Choosing moments to bound the energy of a wheel with 8 spokes in the Hubbard model

The nine sites have one orbital each, and the 16 bonds are 1–2–…–9, 1–8, 1–9, 2–9, 3–9, 4–9, 5–9, 6–9 and 7–9. The Hamiltonian is H = −Σ tᵢⱼhᵢⱼ + U Σ nᵢ↑nᵢ↓, where hᵢⱼ = Σσ (c†ᵢσ cⱼσ + h.c.) hops along a bond. The hopping tᵢⱼ is 0.5 on 1–9, 2–9, 3–9, 4–9, 5–9, 6–9, 7–9 and 8–9, and 1 on the other bonds, with U = 8.

E₀ is the lowest energy of this finite lattice model with nine electrons. Which of 11 families of constraints raise a lower bound on it most cheaply?

Bounds are rounded outwards (lower ones down, upper ones up), and in the table of candidates, shares between 1.5% and 2% are rounded down. Unless stated otherwise, gaps and percentages come from the printed numbers.

The one-electron levels are −2.732, −1.414 (twice), 0 (twice), 0.732, 1.414 (twice) and 2, so nine free electrons leave an open shell, with three in the two orbitals at 0, at a total of −11.12. With the interaction, the best determinant found gives E₀ ≤ −2.2108, and a Lanczos vector of spin 1/2 over 15,876 determinants gives E₀ ≤ −2.9055. Their difference, 0.6947, serves as the correlation energy.

A ground state chosen with total Sᶻ = ½ makes the matrix ⟨A†B⟩ positive semidefinite for A, B in any list of operators, and has ⟨A†(Σnᵢ − 9)⟩ = ⟨A†(Sᶻ − ½)⟩ = 0, so the least ⟨H⟩ under these conditions is a lower bound. The first list has 1, cᵢσ, nᵢ, nᵢ↑nᵢ↓, cᵢ↑cᵢ↓, the spins Sᵢ and their adjoints. Averaging over the 16 permutations of the sites that preserve H leaves 59 unknown moments, and the bound is −10.6569. No state has the optimal moments found. They make site 1 empty, single and double with probabilities p₀ = 0.000, p₁ = 1.000 and p₂ = 0.000, for which Cauchy–Schwarz limits √(⟨h₁₂⟩² + ⟨h₁₈⟩² + ⟨h₁₉⟩²) to √(8p₁)(√p₀ + √p₂) = 0.00, yet they have √(1.082² + 1.082² + 0.500²) = 1.61.

At site 1 the equations of motion are
  [c₁↑, H] = −c₂↑ − c₈↑ − 0.5c₉↑ + 8n₁↓c₁↑,
  [n₁↓c₁↑, H] = 8n₁↓c₁↑ − (n₁↓c₂↑ − S⁻₁c₂↓ + c†₂↓c₁↑c₁↓) − (n₁↓c₈↑ − S⁻₁c₈↓ + c†₈↓c₁↑c₁↓) − 0.5(n₁↓c₉↑ − S⁻₁c₉↓ + c†₉↓c₁↑c₁↓).
They suggest some of these 11 candidates, each taken together with adjoints, spin-rotated images and i ↔ j:
- Hubbard operators: nᵢ↓cᵢ↑ on the 9 sites
- bond hops: c†ᵢσ cⱼσ′ on the 16 bonds
- spin-dressed electrons: Sᶻᵢcⱼ↑ + S⁻ᵢcⱼ↓ on the 16 bonds
- charge-dressed electrons: nᵢcⱼ↑ on the 16 bonds
- pair-dressed holes: c†ⱼ↓cᵢ↑cᵢ↓ on the 16 bonds
- electron triples: cᵢ↑cᵢ↓cⱼ↑ on the 16 bonds
- spin-dressed Hubbard operators: Sᶻᵢ(nⱼ↓ − ½)cⱼ↑ + S⁻ᵢ(nⱼ↑ − ½)cⱼ↓ on the 16 bonds
- distant spin dressings: Sᶻᵢcₖ↑ + S⁻ᵢcₖ↓ on the 20 pairs i, k two bonds apart
- distant pair dressings: c†ₖ↓cᵢ↑cᵢ↓ on the 20 pairs i, k two bonds apart
- two-site density matrices: ρ ⪰ 0 on the 16 bonds
- three-site density matrices: ρ ⪰ 0 on the 36 connected triples

Each round tries every candidate left. The table gives the share of the remaining gap that it closes, and in brackets the moments that it adds. Of those that close at least 2% and a third of the round's largest share, the best per added moment is kept. A row ends when its family is kept. We stop after six rounds. Figures for sets whose bounds aren't printed use unrounded values.

candidate | round 1 | round 2 | round 3 | round 4 | round 5 | round 6
Hubbard operators | 86% (22) | 76% (12)
bond hops | 84% (154) | 73% (148) | 2% (148) | 17% (119) | 0% (119) | 1% (101)
spin-dressed electrons | 0% (121) | 27% (111) | 63% (138)
charge-dressed electrons | 75% (115) | 56% (105) | 11% (129) | 5% (196) | 5% (279) | 4% (369)
pair-dressed holes | 49% (105) | 21% (99) | 4% (129) | 4% (198) | 7% (273) | 6% (364)
electron triples | 0% (109) | 16% (101) | 0% (101) | 1% (89) | 0.1% (89) | 0% (89)
spin-dressed Hubbard operators | 0% (136) | 11% (126) | 47% (138) | 56% (193)
distant spin dressings | 0% (162) | 26% (162) | 16% (180) | 56% (304) | 52% (414)
distant pair dressings | 4% (138) | 16% (138) | 1% (168) | 1% (288) | 1.6% (388) | 4% (470)
two-site density matrices | 44% (10)
three-site density matrices | 82% (502) | 68% (492) | 23% (480) | 39% (398) | 16% (329) | 8% (301)

round | added | moments | largest block | seconds for the kept set | E₀ ≥ | gap/correlation energy
1 | two-site density matrices | 69 | 8 | 0.07 | −7.2691 | 628%
2 | Hubbard operators | 81 | 8 | 0.09 | −3.9381 | 149%
3 | spin-dressed electrons | 219 | 14 | 0.3 | −3.2886 | 55%
4 | spin-dressed Hubbard operators | 412 | 22 | 1 | −3.0729 | 24%
5 | distant spin dressings | 826 | 32 | 5.0 | −2.9862 | 12%
6 | three-site density matrices | 1127 | 32 | 9.5 | −2.9801 | 11%

The spin-dressed electrons work together with the two-site density matrices: they raise the bound by under 0.001 in round 1, but by 1.198 in round 2. Once the Hubbard operators are in, the gain from bond hops falls from 3.166 to 0.022. Leaving one family out of the final set multiplies its gap by 1.00 (two-site density matrices), 7.2 (Hubbard operators), 3.3 (spin-dressed electrons), 2.2 (spin-dressed Hubbard operators), 1.89 (distant spin dressings) and 1.08 (three-site density matrices).

Here are some uncertified moments of the optima found, beside the symmetry-averaged trial state's. Some spin correlations are left out.

moment | round 1 | round 2 | round 6 | trial state
⟨n₁⟩ | 0.999 | 0.999 | 0.997 | 0.998
⟨n₉⟩ | 1.008 | 1.011 | 1.021 | 1.019
⟨n₁↑n₁↓⟩ | 0.046 | 0.042 | 0.039 | 0.037
⟨n₉↑n₉↓⟩ | 0.049 | 0.036 | 0.027 | 0.024
⟨h₁₂⟩ | 1.098 | 0.723 | 0.643 | 0.627
⟨h₁₉⟩ | 0.452 | 0.284 | 0.129 | 0.118
⟨S₁·S₂⟩ | – | – | −0.422 | −0.408
⟨S₁·S₉⟩ | – | – | −0.002 | −0.00006

The mean occupations per one-electron orbital, each rounded on its own, are:

level | round 1 | round 2 | round 6 | trial state
−2.732 | 1.968 | 1.781 | 1.608 | 1.589
−1.414 | 2.000 | 1.585 | 1.492 | 1.478
0.000 | 1.214 | 1.032 | 1.004 | 1.000
0.732 | 0.604 | 0.802 | 0.989 | 0.998
1.414 | 0.000 | 0.447 | 0.505 | 0.521
2.000 | 0.000 | 0.290 | 0.401 | 0.415

With the multipliers checked in interval arithmetic, the families kept give −2.9801 ≤ E₀ ≤ −2.9055. For other values of U, here is the bracket with the first list and Hubbard operators, and the share of it that one more family closes.

U | −8 | −2 | 1 | 2 | 4 | 16
E₀ ≤ | −36.632 | −16.292 | −8.949 | −7.115 | −5.008 | −1.515
E₀ ≥ | −38.256 | −16.916 | −9.287 | −7.967 | −6.102 | −2.201
bond hops | 0.2% | 1% | 2% | 5% | 4% | 0%
spin-dressed electrons | 8% | 11% | 47% | 52% | 65% | 65%
charge-dressed electrons | 29% | 23% | 17% | 12% | 14% | 7%
pair-dressed holes | 17% | 11% | 10% | 8% | 6% | 3%
electron triples | 0% | 0% | 0% | 0% | 0% | 1%
spin-dressed Hubbard operators | 2% | 4% | 10% | 11% | 20% | 63%
distant spin dressings | 8% | 25% | 52% | 32% | 25% | 7%
distant pair dressings | 11% | 20% | 18% | 5% | 2% | 0.1%
two-site density matrices | 17% | 0% | 0% | 0% | 1% | 3%
three-site density matrices | 44% | 16% | 8% | 5% | 12% | 31%